Raising a lower bound with many small moment matrices: one N–O σ bond and one lone pair of methyl nitrite with its C–O2–N–O4 dihedral at 120°

Methyl nitrite (CH₃NO₂, SMILES CON=O, with its heavy atoms numbered from the left), turned about its O2–N bond so that the dihedral C–O2–N–O4 is 120° (from 0°). Bond lengths in Å: O2–N 1.33. We keep 4 electrons in 3 atom-centred combinations of RHF/6-31G orbitals, and freeze the other 28. They are 1 = sp(O2→N), 2 = sp(N→O2), 3 = p(O2).

Let a_p and b_p remove an up and a down electron from orbital p, and E_pq = a_p†a_q + b_p†b_q. Then H = Σ h_pq E_pq + ½ Σ (pq|rs) (E_pq E_rs − δ_qr E_ps) is defined by these rounded integrals, with h_pq = h_qp and (pq|rs) = (qp|rs) = (rs|pq). Any others are set to zero. That can drop small repulsion integrals, apart from their mean field, which we add to h. With that and the rounding, this H is only a model of the active space. Energies are in millihartree.
h11 = −2895, h22 = −2080, h33 = −2535, h12 = −548, h13 = −2, h23 = 1
(11|11) = 998, (11|22) = 543, (11|33) = 764, (22|22) = 918, (22|33) = 428, (33|33) = 766
(12|12) = 15, (13|13) = 64, (23|23) = 5
(11|12) = 13, (11|13) = 5, (22|12) = 23, (22|23) = 2, (33|13) = 5
(13|23) = 4

E₀ is the lowest energy of this finite-basis H for 4 electrons with total spin 0. ⟨H⟩ is linear in the moments γ_pq = ⟨E_pq⟩ and Γ(pq|rs) = ⟨E_pq E_rs⟩ − δ_qr γ_ps, the spin-free one- and two-electron reduced density matrices (RDMs). As H is real, we can take the state to be real, with γ_pq = γ_qp and Γ(pq|rs) = Γ(rs|pq) = Γ(qp|sr). Minimizing ⟨H⟩ over all values of the moments that meet a chosen set of necessary conditions is a semidefinite program, and gives a lower bound (the variational 2-RDM method, or bootstrap).

Our operators are the excitations E_pq, the triplet excitations M_pq = √6 b_p†a_q, the singlet pairs S_pq = b_q a_p + b_p a_q, the triplet pairs T_pq = √6 a_q a_p, the hole pairs S† and T†, and c_p = √2 a_p and c†. The square roots only clear fractions. Averaging a state over all directions of its spin leaves γ and Γ unchanged, so we always do so, for trial states too. Then γ and Γ determine the averages of our operators' products. Normal ordering gives
⟨E_pq†E_rs⟩ = δ_pr γ_qs + Γ(qp|rs)
⟨M_pq†M_rs⟩ = 3δ_pr γ_qs − Γ(qp|rs) − 2Γ(qs|rp)
⟨S_pq†S_rs⟩ = Γ(pr|qs) + Γ(ps|qr)
For holes, add 2δ_pq w_rs + 2δ_rs w_pq − δ_ps w_rq − δ_rq w_ps to each Γ(pq|rs), where w = δ − γ.

The N-representability conditions that we impose are:
- Sum rules, two for the number of electrons and one for the total spin: R = Σ γ_pp − 4, R_pq = Σ_r Γ(pq|rr) − 3γ_pq and V_pq = Σ_r Γ(pr|rq) are zero.
- Box bounds: 0 ≤ γ_pp ≤ 2, 0 ≤ Γ(pp|qq) ≤ 4, and any other γ is within ±1 and Γ within ±2.
- ⟨A†A⟩ ≥ 0 for each single operator A above.
- The square O†O has ⟨O†O⟩ ≥ 0 for every real combination O of the operators in a chosen basis, so that their moment matrix ⟨A†B⟩ is positive semidefinite. It has a block for each type of operator, and the constant 1 counts as type E. Complete blocks give the P (S, T), Q (S†, T†) and G (E, M) conditions. With only two holes, Q alone would already be exact.

This H is small enough to diagonalize, so we do that first. To make a trial state, we take the main kets of the exact lowest state, and optimize and round their amplitudes. This trial state, which we don't normalize, gives an upper bound. In its kets, pq creates the singlet pair a_p†b_q† + a_q†b_p†, and pp creates a_p†b_p†.
ψ = 100|12 33⟩ + 95|11 33⟩ + 72|22 33⟩ − 3|11 22⟩ + |11 23⟩
Its energy is U ≈ −7296.550, and its correlation energy, counted from the determinant of its most occupied natural orbitals, is 20. The orbitals hold 1.11, 0.89 and 2.00 electrons. By the gap we mean U minus the lower bound, and by a gain or loss a rise or fall of the lower bound. We also solve with complete blocks beforehand, and use that bound and E₀ to judge our progress and decide when to stop.

We start with an empty basis. The bound is then −7751.

Small matrices are cheaper than large ones, so instead of enlarging that basis we now choose small sets of operators of one type, and require each set's own moment matrix to be positive semidefinite. Sets may overlap. A step can start a new set, extend one, or merge two, and its cost is the number of new entries below the diagonal. At each step we look for moves that would rule out the current minimizer, and shortlist them by cheap estimates that use ψ. We try each candidate by solving again, and keep the one that gains most for its cost. Those that we show or work through are picked afterwards: the best of each sort of move, and a random sample of the others. Choices are made before rounding, and ties or very near ties are broken arbitrarily. Gains, losses and computed bounds follow from the rounded gaps, so a very small gain or loss shows as zero. Moments, matrix entries, weights and other diagnostics are each rounded from unrounded values, so they can disagree in the last digits, or show as zero when small. Numbers are computed in floating point unless they are called proved. Proved bounds are rounded outwards, and the windows between them come from the printed numbers, as do percentages. By the minimizer we mean the optimal moments, taken near their analytic centre if they aren't unique.

The dual solution is a certificate: it writes ⟨H⟩ as the bound plus nonnegative terms, such as weighted squares. A term's slack is its value in ψ, so the slacks add up to the gap and show where the bound, or ψ, falls short. In a tight certificate, an operator's square can therefore have a large weight only if the operator nearly annihilates ψ. A certificate's split into squares isn't unique, so squares that we quote in different places can come from different splits.

Step 1. The gap is 454. We try 23 candidates, and show 5.
Terms with most slack, taking at most one from each block: 64(2 + Γ(13|13)) has 127; the square of S22† with weight 65 has 68; the square of S11† with weight 63 has 38.
The off-diagonal moments that lower the minimizer's energy most, relative to ψ, are Γ(13|13) = −2 (−0.01 in ψ; coefficient 64 in ⟨H⟩, counting every term with this moment), Γ(12|22) = −1 (0.42 in ψ; coefficient 46 in ⟨H⟩), Γ(12|12) = −2 (0.40 in ψ; coefficient 15 in ⟨H⟩) and γ12 = 1 (0.976 in ψ; coefficient −1096 in ⟨H⟩).
The minimizer has Γ(13|13) = −2 (−0.01 in ψ; coefficient 64 in ⟨H⟩), Γ(33|33) = 0 (2.00 in ψ) and Γ(11|11) = 2. For O = S33 + 0.6 S11,
⟨O†O⟩ = 2Γ(33|33) + 0.72Γ(11|11) + 2.4Γ(13|13) = 0.00 + 1.44 − 4.80 = −3.36, against 4.3 in ψ.
candidate | a violated O | ⟨O†O⟩ | in ψ | cost | gain
start {E13, E31} | E13 + 0.8 E31 | −2.6 | 0.87 | 1 | 108
start {M11, M12} | M11 + M12 | −6.0 | 5.2 | 1 | 20
start {S11, S33} | S33 + 0.6 S11 | −3.4 | 4.3 | 1 | 78
start {S11†, S33†} | S11† + S33† | −8.0 | 0.56 | 1 | 128
start {T13, T23} | T23 − 0.6 T13 | −2.5 | 0.35 | 1 | 33
We start {S11†, S33†}.

Step 2. The gap is 326. We try 22 candidates, and show 7.
Terms with most slack: the square of S22† with weight 65 has 68; 15(2 + Γ(12|12)) has 36.
candidate | a violated O | ⟨O†O⟩ | in ψ | cost | gain
start {E11, E12} | E12 − 0.5 E11 | −2.0 | 0.35 | 1 | 42
start {E12, E21} | E12 + 0.8 E21 | −2.6 | 3.2 | 1 | 26
start {M11, M21} | M11 + 0.8 M21 | −7.7 | 0.10 | 1 | 37
start {M12, M32} | M12 + M32 | −12 | 0.9 | 1 | 4
start {M21, M22} | M21 − M22 | −6.0 | <0.01 | 1 | 20
start {S11†, S12†} | S11† − S12† | −4.0 | 3.5 | 1 | 20
start {S11†, S22†} | S11† + S22† | −8.0 | 3.3 | 1 | 30
We start {E11, E12}.

Step 3. The gap is 283.8. We try 22 candidates, and show 5.
candidate | a violated O | ⟨O†O⟩ | in ψ | cost | gain
add S12† to {S11†, S33†} | S33† + 0.9 S12† | −6.7 | 1.0 | 2 | 111.7
start {E13, E32} | E13 + 0.8 E32 | −2.0 | 0.92 | 1 | 10.7
start {S11†, S22†} | S11† + S22† | −8.0 | 3.3 | 1 | 30.0
start {S22†, S33†} | S22† + S33† | −8.0 | 1.0 | 1 | 10.0
start {T13, T23} | T23 − 0.7 T13 | −1.8 | 0.20 | 1 | 22.1
We add S12† to {S11†, S33†}.

Step 4. The gap is 172.1. We try 22 candidates, and show 6.
Terms with most slack: the square of S22† with weight 68 has 71; 15(2 + Γ(12|12)) has 36; 8.7(2 − Γ(12|23)) has 17.
The minimizer has Γ(12|12) = −2 (0.40 in ψ; coefficient 15 in ⟨H⟩), Γ(11|11) = 0.60 and Γ(22|22) = 0.18. For O = S22 + 0.9 S11,
⟨O†O⟩ = 2Γ(22|22) + 1.62Γ(11|11) + 3.6Γ(12|12) = 0.36 + 0.97 − 7.20 = −5.87, against 2.9 in ψ.
candidate | a violated O | ⟨O†O⟩ | in ψ | cost | gain
add S22† to {S11†, S12†, S33†} | S22† + S33† | −8.0 | 1.0 | 3 | 65.5
start {M11, M21} | M21 + 0.8 M11 | −1.0 | 0.04 | 1 | 94.4
start {M22, M31} | M31 + 0.9 M22 | −7.7 | 1.4 | 1 | 8.7
start {S11, S22} | S22 + 0.9 S11 | −5.9 | 2.9 | 1 | 25.1
start {S11†, S22†, S33†} | S22† + 0.7 S11† + 0.7 S33† | −11 | 2.4 | 3 | 39.9
start {S12†, S22†} | S22† + 0.7 S12† | −1.4 | 0.07 | 1 | 24.9
We start {M11, M21}.

Step 5. The gap is 77.7. We try 20 candidates, and show 5.
Slack in each block or other part of the certificate, leaving out any that rounds to zero: box bounds 78.
Terms with most slack: 15(2 + Γ(12|12)) has 36; 8.7(2 − Γ(12|23)) has 17.
The minimizer has Γ(23|23) = −2 (−0.02 in ψ; coefficient 5 in ⟨H⟩), γ22 = 0.89, γ33 = 2.00, Γ(22|33) = 1.77 and Γ(23|32) = −0.89. For O = M32 − 0.8 M23,
⟨O†O⟩ = [3γ22 − 2Γ(22|33) − Γ(23|32)] + 0.64[3γ33 − 2Γ(22|33) − Γ(23|32)] + 4.8Γ(23|23) = 0.02 + 2.14 − 9.60 = −7.44, against 2.1 in ψ.
candidate | a violated O | ⟨O†O⟩ | in ψ | cost | gain
add M12 to {M11, M21} | M12 − 0.9 M21 | −8.6 | 4.3 | 2 | 35.9
start {M12, M21} | M12 − 0.9 M21 | −8.6 | 4.3 | 1 | 24.0
start {M22, M31} | M31 + 0.9 M22 | −9.4 | 1.4 | 1 | 13.8
start {M23, M32} | M32 − 0.8 M23 | −7.4 | 2.1 | 1 | 9.8
start {S12, S23} | S12 − S23 | −5.9 | 2.0 | 1 | 3.9
We start {M12, M21}.

Step 6. The gap is 53.7. We try 20 candidates, and show 7.
Terms with most slack: 8.7(2 − Γ(12|23)) has 17; the square of M12 − 0.76 M21 with weight 3.3 has 12.
Off the diagonal, the energy is lowered most by Γ(12|12) = −0.40 (0.40 in ψ; coefficient 15 in ⟨H⟩), Γ(11|13) = −1 (−0.01 in ψ; coefficient 10 in ⟨H⟩), Γ(13|33) = −1 (−0.01 in ψ; coefficient 10 in ⟨H⟩) and Γ(23|23) = −2 (−0.02 in ψ; coefficient 5 in ⟨H⟩).
The minimizer has Γ(12|23) = 2 (0.01 in ψ; coefficient 0 in ⟨H⟩), γ22 = 0.89, Γ(12|21) = 0.58 and Γ(23|32) = −0.89. For O = E32 − 0.7 E12,
⟨O†O⟩ = [γ22 + Γ(23|32)] + 0.49[γ22 + Γ(12|21)] − 1.4Γ(12|23) = 0.00 + 0.72 − 2.80 = −2.08, against 0.71 in ψ.
candidate | a violated O | ⟨O†O⟩ | in ψ | cost | gain
start {E12, E32} | E32 − 0.7 E12 | −2.1 | 0.71 | 1 | 17.0
start {E22, E23} | E22 + E23 | −3.7 | 2.3 | 1 | 4.0
start {E22, E32} | E32 + 0.7 E22 | −2.2 | 0.58 | 1 | 7.9
start {M13, M22} | M22 + 0.9 M13 | −6.9 | 3.9 | 1 | 6.8
start {M21, M23} | M21 + 0.9 M23 | −6.5 | 4.3 | 1 | 6.3
start {M23, M32} | M32 − 0.8 M23 | −7.5 | 2.1 | 1 | 9.9
start {S22, S23} | S22 + S23 | −6.5 | 1.5 | 1 | 6.5
We start {E12, E32}.

Step 7. The gap is 36.7. We try 21 candidates, and show 5.
Terms with most slack: the square of M12 − 0.76 M21 with weight 3.3 has 12; 5.0(2 + Γ(23|23)) has 10.
candidate | a violated O | ⟨O†O⟩ | in ψ | cost | gain
merge {M11, M21} and {M12, M21} | M12 − 0.9 M11 − 0.9 M21 | −3.5 | 0.80 | 1 | 11.9
add E23 to {E12, E32} | E32 + 0.8 E23 | −2.5 | 0.69 | 2 | 9.8
start {M22, M31} | M31 + 0.7 M22 | −2.1 | 0.84 | 1 | 2.7
start {S12†, S23†} | S23† − 0.7 S12† | −1.4 | 0.56 | 1 | 2.8
start {S22†, S33†} | S33† + 0.9 S22† | −6.3 | 0.80 | 1 | 9.9
We merge {M11, M21} and {M12, M21}.

Step 8. The gap is 24.80. We try 21 candidates, and show 7.
Terms with most slack: 5.0(2 + Γ(23|23)) has 10; 4.0(2 + Γ(22|23)) has 8.
Off the diagonal, the energy is lowered most by Γ(23|23) = −2 (−0.02 in ψ; coefficient 5 in ⟨H⟩), Γ(22|23) = −2 (0.00 in ψ; coefficient 4 in ⟨H⟩), Γ(12|22) = 0.36 (0.42 in ψ; coefficient 46 in ⟨H⟩) and γ13 = 0.65 (−0.01 in ψ; coefficient −4 in ⟨H⟩).
The minimizer has γ23 = −1 (0.01 in ψ; coefficient 2 in ⟨H⟩), Γ(23|33) = 0.47 (0.01 in ψ; coefficient 0 in ⟨H⟩), γ22 = 0.89, γ33 = 2.00, Γ(22|33) = 1.77, Γ(23|32) = −0.88 and Γ(33|33) = 2.00. For O = M32 + M33,
⟨O†O⟩ = [3γ22 − 2Γ(22|33) − Γ(23|32)] + [3γ33 − 3Γ(33|33)] + 2[3γ23 − 3Γ(23|33)] = 0.01 + 0.00 − 8.82 = −8.81, against less than 0.01 in ψ.
candidate | a violated O | ⟨O†O⟩ | in ψ | cost | gain
add E23 to {E12, E32} | E32 + 0.8 E23 | −2.5 | 0.69 | 2 | 9.73
add S22† to {S11†, S12†, S33†} | S33† + 0.9 S22† | −6.4 | 0.80 | 3 | 11.88
start {E22, E23} | E22 + E23 | −3.7 | 2.3 | 1 | 3.99
start {E22, E23, E32} | E22 + E23 + E32 | −12 | 2.3 | 3 | 17.88
start {M32, M33} | M32 + M33 | −8.8 | <0.01 | 1 | 2.00
start {S22†, S33†} | S33† + 0.9 S22† | −6.4 | 0.80 | 1 | 9.90
start {S23†, S33†} | S23† − S33† | −5.9 | <0.01 | 1 | 2.00
We start {S22†, S33†}.

Step 9. The gap is 14.90. We try 22 candidates, and show 7.
Terms with most slack: 4.0(2 + Γ(22|23)) has 8.0; 1.3(2 − Γ(13|22)) has 2.7; 2.0(1 + γ23) has 2.0.
Off the diagonal, the energy is lowered most by Γ(22|23) = −2 (0.00 in ψ; coefficient 4 in ⟨H⟩), Γ(12|22) = 0.36 (0.42 in ψ; coefficient 46 in ⟨H⟩), γ13 = 0.65 (−0.01 in ψ; coefficient −4 in ⟨H⟩) and γ23 = −1 (0.01 in ψ; coefficient 2 in ⟨H⟩).
The minimizer has Γ(13|32) = −0.92 (−0.98 in ψ; coefficient 8 in ⟨H⟩) and Γ(12|33) = 2 (1.95 in ψ; coefficient 0 in ⟨H⟩). For A = S13† and B = S23†,
⟨A†A⟩ = 2 − γ11 − γ33 + Γ(11|33) + Γ(13|31) = 0
⟨A†B⟩ = −γ12 + Γ(12|33) + Γ(13|32) = 0.11, ⟨B†B⟩ = 2 − γ22 − γ33 + Γ(22|33) + Γ(23|32) = 0.00
So O = A − B has ⟨O†O⟩ = −0.22, against less than 0.001 in ψ.
candidate | a violated O | ⟨O†O⟩ | in ψ | cost | gain
add E22 to {E12, E32} | E32 + 0.7 E22 | −2.2 | 0.58 | 2 | 8.01
start {M12, M22, M32} | M32 − 0.7 M22 + 0.5 M12 | −11 | 2.0 | 3 | 10.57
start {M12, M32} | M32 + 0.9 M12 | −6.6 | 0.74 | 1 | 2.67
start {M22, M32} | M32 − 0.9 M22 | −9.4 | 1.4 | 1 | 7.91
start {M32, M33} | M32 + M33 | −8.8 | <0.01 | 1 | 2.00
start {S12†, S23†} | S23† − 0.7 S12† | −1.4 | 0.56 | 1 | 2.74
start {S13†, S23†} | S13† − S23† | −0.22 | <0.001 | 1 | 1.97
We start {M22, M32}.

Step 10. The gap is 6.99. We try 23 candidates, and show 6.
The minimizer has Γ(13|22) = 2 (−0.01 in ψ; coefficient 0 in ⟨H⟩). For A = S23† and B = S12†,
⟨A†A⟩ = 2 − γ22 − γ33 + Γ(22|33) + Γ(23|32) = 0.00
⟨A†B⟩ = −γ13 + Γ(12|23) + Γ(13|22) = 1.40, ⟨B†B⟩ = 2 − γ11 − γ22 + Γ(11|22) + Γ(12|21) = 1.18
So O = A − 0.7B has ⟨O†O⟩ = −1.4, against 0.56 in ψ.
candidate | a violated O | ⟨O†O⟩ | in ψ | cost | gain
merge {E11, E12} and {E12, E32} | E32 + 0.6 E11 | −1.4 | 0.60 | 1 | 0.69
add M31 to {M22, M32} | M31 + 0.7 M22 | −2.1 | 0.84 | 2 | 4.60
start {M12, M33} | M33 + 0.2 M12 | −0.030 | 0.037 | 1 | 1.14
start {M31, M32} | M31 + M32 | −0.32 | 0.003 | 1 | 1.92
start {S12†, S23†} | S23† − 0.7 S12† | −1.4 | 0.56 | 1 | 2.74
start {T12, T23} | T12 + 0.5 T23 | −1.3 | 0.68 | 1 | 2.43
We start {S12†, S23†}.

Step 11. The gap is 4.25. We try 24 candidates, and show 8.
Slack by part: box bounds 3.83, E 0.13, M 0.17, S† 0.12.
Terms with most slack: 2.0(1 + γ23) has 2.0; 38(2 − Γ(12|33)) has 1.8.
Off the diagonal, the energy is lowered most by Γ(12|22) = 0.36 (0.42 in ψ; coefficient 46 in ⟨H⟩), γ23 = −1 (0.01 in ψ; coefficient 2 in ⟨H⟩) and Γ(13|13) = −0.017 (−0.013 in ψ; coefficient 64 in ⟨H⟩).
candidate | a violated O | ⟨O†O⟩ | in ψ | cost | gain
merge {E11, E12} and {E12, E32} | E32 + 0.6 E11 | −1.4 | 0.60 | 1 | 0.70
add the constant to {E12, E32} | E32 + 0.6 | −0.84 | 0.37 | 2 | 2.05
add S22† to {S12†, S23†} | S23† − 0.8 S22† | −2.5 | 0.69 | 2 | 3.94
start {M21, M22} | M21 − 0.9 M22 | −0.29 | 0.005 | 1 | 1.96
start {M31, M32} | M31 + M32 | −0.32 | 0.003 | 1 | 1.93
start {S12†, S22†} | S22† + 0.9 S12† | −0.20 | 0.003 | 1 | 1.97
start {S13†, S23†} | S13† − S23† | −0.22 | <0.001 | 1 | 1.97
start {c1†, c2†, c3†} | c3† − 0.8 c2† − 0.5 c1† | −1.5 | 0.16 | 3 | 2.07
We start {S12†, S22†}.

Step 12. The gap is 2.277. We try 22 candidates, and show 7.
Off the diagonal, the energy is lowered most by γ23 = −1 (0.01 in ψ; coefficient 2 in ⟨H⟩), Γ(13|13) = −0.016 (−0.013 in ψ; coefficient 64 in ⟨H⟩), Γ(11|13) = −0.022 (−0.006 in ψ; coefficient 10 in ⟨H⟩) and Γ(13|33) = −0.022 (−0.006 in ψ; coefficient 10 in ⟨H⟩).
candidate | a violated O | ⟨O†O⟩ | in ψ | cost | gain
merge {S12†, S23†} and {S12†, S22†} | S23† − 0.8 S22† | −2.5 | 0.69 | 1 | 1.970
add the constant to {E12, E32} | E32 + 0.6 | −0.84 | 0.37 | 2 | 2.051
add S23† to {S12†, S22†} | S23† − 0.8 S22† | −2.5 | 0.69 | 2 | 1.970
start {1, E32} | E32 + 0.6 | −0.84 | 0.37 | 1 | 1.925
start {M32, M33} | M32 − M33 | −2.0 | <0.01 | 1 | 0.000
start {S22†, S23†} | S23† − 0.8 S22† | −2.5 | 0.69 | 1 | 1.931
start {c2†, c3†} | c3† − 0.6 c2† | −0.80 | 0.41 | 1 | 1.929
We merge {S12†, S23†} and {S12†, S22†}.

Step 13, showing only what we keep:
step | gap | choice | cost | gain
13 | 0.307 | add M12 to {M22, M32} | 2 | 0.244

We stop here, because the gap meets our target of 0.268. We did try 22 more candidates, which would have gained up to 0.012, but we leave them out. We end with 7 sets and 15 entries, for which the bound is −7296.613 and the gap is 0.063:
set | loss if removed
E11, E12 | 0.000
E12, E32 | 0.000
M11, M12, M21 | 36.0
M12, M22, M32 | 6.18
S11†, S12†, S33† | 143.6
S22†, S33† | 9.92
S12†, S22†, S23† | 4.27
Merging all the sets of each type would take 23 entries and leave a gap of 0.032.

Completing every block, which gives all of P, Q and G, would leave a gap of 0.014. Adding the T1 and T2 conditions as well, ⟨O†O + OO†⟩ ≥ 0 for every cubic O, would leave 0.014.

For a proof in whole numbers, we take the conditions that we chose, and leave out operators or split blocks wherever that loses little. We then search for whole numbers near their sum-of-squares certificate for 40⟨H⟩, by lattice reduction and simulated annealing, having found nothing good enough for 20⟨H⟩. Each Gram matrix Z below is given by its lower triangle. It is positive semidefinite, since in Gaussian elimination every pivot is positive, and so Σ Z_AB ⟨A†B⟩ ≥ 0.

M11: 1760
M21: 1449 1444
M12: −523 −100 591
Pivots: 1760, 251, 0.26

M12: 7619
M22: 5484 3948
M32: −40 −40 218
Pivots: 7619, 0.73, 46

S33†: 12393
S11†: 640 2211
S12†: 80 1569 1125
Pivots: 12393, 2178, 0.12

S33†: 1286
S22†: 50 2
Pivots: 1286, 0.06

S22†: 9118
S23†: −20 9024
S12†: 8606 −160 8125
Pivots: 9118, 9024, 0.04

Single squares, with |O|² = O†O: 12170|S13†|²
Sum rules: −32694 R + 20818 R11 + 160 R13 + 10960 R22 − 2428 R33 + 320 V12 + 240 V13 + 1004 V22 − 9610 V33
Subtract the averages of all these from 40⟨H⟩. For example, these coefficients of 40⟨H⟩ split as follows:
γ12: −43840 = −3138 (M) − 40700 (S†) − 2 (remainder)
Γ(11|12): 1040 = −5556 (M) + 6276 (S†) + 320 (sum rules)
Γ(12|12): 600 = 600 (M)
Γ(12|21): 600 = −9654 (M) + 9250 (S†) + 1004 (sum rules)
Γ(12|22): 1840 = −32904 (M) + 34424 (S†) + 320 (sum rules)
Γ(13|13): 2560 = 2560 (S†)
Γ(13|23): 320 = 320 (S†)
Γ(13|31): 2560 = 12170 (single squares) − 9610 (sum rules)
Γ(13|32): 320 = 320 (sum rules)
Γ(23|32): 200 = −218 (M) + 9024 (S†) − 8606 (sum rules)
The remainder is −291704 − 2γ12 − 80γ33, which by the box bounds is at least −291866.
So E₀ ≥ −291866/40. The computed bound was −7296.613, so this shorter proof gives up 0.037.

With the trial state, we have proved −7296.650 ≤ E₀ ≤ −7296.550, a window of 0.100, or 0.50% of ψ's correlation energy. Our earlier diagonalization gave E₀ ≈ −7296.564, so the lower bound is off by 0.086 and the upper by 0.014.